Moment hierarchy for the mixed-field Ising antiferromagnet on the breathing kagome lattice, J = (1, 0.8), g = 0.8, h = 0.6

Spins 1/2 with Pauli matrices X, Y, Z sit on the infinite breathing kagome lattice. Its 2D cell has three sites (A1 to A3), and A2(1,−1) is A2 shifted by (1,−1) cells. Each cell's six bonds form two symmetry classes:
class 1, J₁ = 1: A1–A2, A1–A3, A2–A3 (making triangles)
class 2, J₂ = 0.8: A1–A2(1,−1), A1–A3(0,−1), A2–A3(−1,0) (making triangles)
H = Σ J ZᵢZⱼ − h Σ Xᵢ − g Σ Zᵢ counts each bond once, with g = 0.8 and h = 0.6. Bound the ground-state energy per site, e.

Bounds and proved ranges are rounded outwards (lower ends down, upper ends up). Gaps and percentages come from the printed numbers.

Let z₁, z₂ be the means of ⟨ZZ⟩ over each class, x that of ⟨X⟩ over the sites and m that of ⟨Z⟩ over the sites. Then e = z₁ + 0.8 z₂ − 0.6 x − 0.8 m. A site's X term anticommutes with its half of its bonds plus its Z term, of norm 2.6. Their squares add, so e ≥ −√(0.6² + 2.6²) ≥ −2.6684.

Any state bounds e from above. These repeat a unit along the given cell vectors, perhaps with commuting or disjoint gates on top, so that interval arithmetic can evaluate them on the infinite lattice.
optimized unit | repeated by | e ≤
three unentangled spins | (1,0) (0,1) | −1.0100
three spins with 6 commuting gates exp(−iθSᶻSᶻ), one a bond, in local axes | (1,0) (0,1) | −1.0224
one 15-site cluster | (2,−3) (1,1) | −1.0213
one 12-site cluster joined by three 4-site gates | (2,−2) (1,1) | −1.0279

The matrix ⟨P†Q⟩ over any list of operators is positive semidefinite in every state. A ground state averaged over symmetries keeps its energy, so entries can be equated under translations and 6 point operations, and many vanish or coincide by spin symmetries and time reversal. Optimizing over the remaining entries, or moments, is a semidefinite program, whose dual certificate is verified in interval arithmetic. The list is centred on A1, with 1 included, and reach is the sum of an operator's sites' distances from the centre, in bonds. For example, with A1, A2, A3(0,−1), A3 as sites 0 to 3, the matrix's real part includes
P \ Q | Z₀ | Z₁ | Z₂ | Z₃ | iY₀
Z₀ | 1 | z₁ | z₂ | z₁ | x
Z₁ | z₁ | 1 | ⟨Z₁Z₂⟩ | z₁ | 0
Z₂ | z₂ | ⟨Z₁Z₂⟩ | 1 | ⟨Z₂Z₃⟩ | 0
Z₃ | z₁ | z₁ | ⟨Z₂Z₃⟩ | 1 | 0
iY₀ | x | 0 | 0 | 0 | 1

rung | operators added (how many) | moments | e ≥ | relative gap to −1.0279 | uncertified z₁, z₂, x, m | seconds
1 | X, Y, Z to reach 1 (15); H's own bond strings to reach 1 (4) | 30 | −1.1358 | 10% | −0.39, −0.39, 0.55, 0.14 | <0.1
2 | X, Y, Z to reach 2 (39); H's own bond strings to reach 3 (14) | 150 | −1.1049 | 7.5% | −0.32, −0.32, 0.64, 0.18 | <0.1
3 | other Pauli strings on bonds to reach 2 (48) | 500 | −1.0602 | 3.1% | −0.30, −0.29, 0.61, 0.20 | 0.1
4 | products of spins two steps apart to reach 2 (108) | 1386 | −1.0557 | 2.7% | −0.30, −0.29, 0.61, 0.20 | 1
5 | X, Y, Z to reach 3 (81); H's own bond strings to reach 4 (18); other Pauli strings on bonds to reach 4 (144); three-spin products to reach 2 (162) | 6747 | −1.0489 | 2.0% | −0.30, −0.29, 0.61, 0.20 | 60
Three-spin products live on connected triples.

Starting from rung 4's −1.0557, each group of operators is either dropped or extended by one shell, and the extensions' gains were used to choose rung 5:
operators | e ≥ if dropped | next reach (how many) | moments | e ≥ if extended
X, Y, Z | −1.0613 | 3 (81) | 2139 | −1.0543
H's own bond strings | −1.0782 | 4 (18) | 1486 | −1.0555
other Pauli strings on bonds | −1.0758 | 3 (112) | 2507 | −1.0520
products of spins two steps apart | −1.0602 | 3 (180) | 2796 | −1.0545
three-spin products | absent | 2 (162) | 1620 | −1.0533
Dropping H's own bond strings costs most, 0.0225 or 81% of that rung's gap. Of the extensions that were run, that of other Pauli strings on bonds gains most, 0.0037 or 13% of that rung's gap.

Rung 5 raises the −2.6684 found by hand to −1.0489, with a separate certificate that isn't printed. So −1.0489 ≤ e ≤ −1.0279, which is 0.0179 to 0.0389 below the unentangled state's −1.0100. Diagonalizing 12 sites with periods (2,−2) (1,1) gives an uncertified −1.0506, which the lower bound rules out for the infinite lattice. Minimizing and maximizing a mean under rung 4 and e ≤ −1.0279 bounds it too.
symmetry-averaged mean | rung 5, uncertified | best trial state | proved range
z₁ | −0.295 | −0.300 | −0.332 to −0.216
z₂ | −0.286 | −0.292 | −0.332 to −0.194
x | 0.608 | 0.543 | not run
m | 0.200 | 0.211 | 0.090 to 0.292
ZZ on A1–A2(1,0) (2 steps) | 0.190 | not run | −0.308 to 0.797
ZZ on A1–A1(0,1) (2 steps) | 0.182 | not run | −0.308 to 0.797
ZZ on A1–A1(1,0) (3 steps) | −0.041 | not run | −0.620 to 0.811
ZZ on A1–A2(−1,0) (3 steps) | −0.021 | not run | not run
ZZ on A1–A1(1,1) (4 steps) | 0.069 | not run | not run

At other values of g, rung 4 and a state with commuting gates, its repeating unit and angles chosen afresh for each row, give these bounds, beside the rung's uncertified means:
g | e ≥ | e ≤ | relative gap | z₁ | z₂ | x | m | ZZ on A1–A2(1,0)
0.2 | −0.9754 | −0.9238 | 5.6% | −0.30 | −0.29 | 0.71 | 0.06 | 0.13
0.4 | −0.9924 | −0.9470 | 4.8% | −0.30 | −0.29 | 0.69 | 0.11 | 0.14
0.6 | −1.0195 | −0.9805 | 4.0% | −0.30 | −0.29 | 0.65 | 0.16 | 0.16
1 | −1.0993 | −1.0708 | 2.7% | −0.29 | −0.29 | 0.57 | 0.23 | 0.21
1.2 | −1.1489 | −1.1241 | 2.2% | −0.29 | −0.28 | 0.53 | 0.26 | 0.23
1.6 | −1.2619 | −1.2413 | 1.7% | −0.28 | −0.27 | 0.48 | 0.30 | 0.26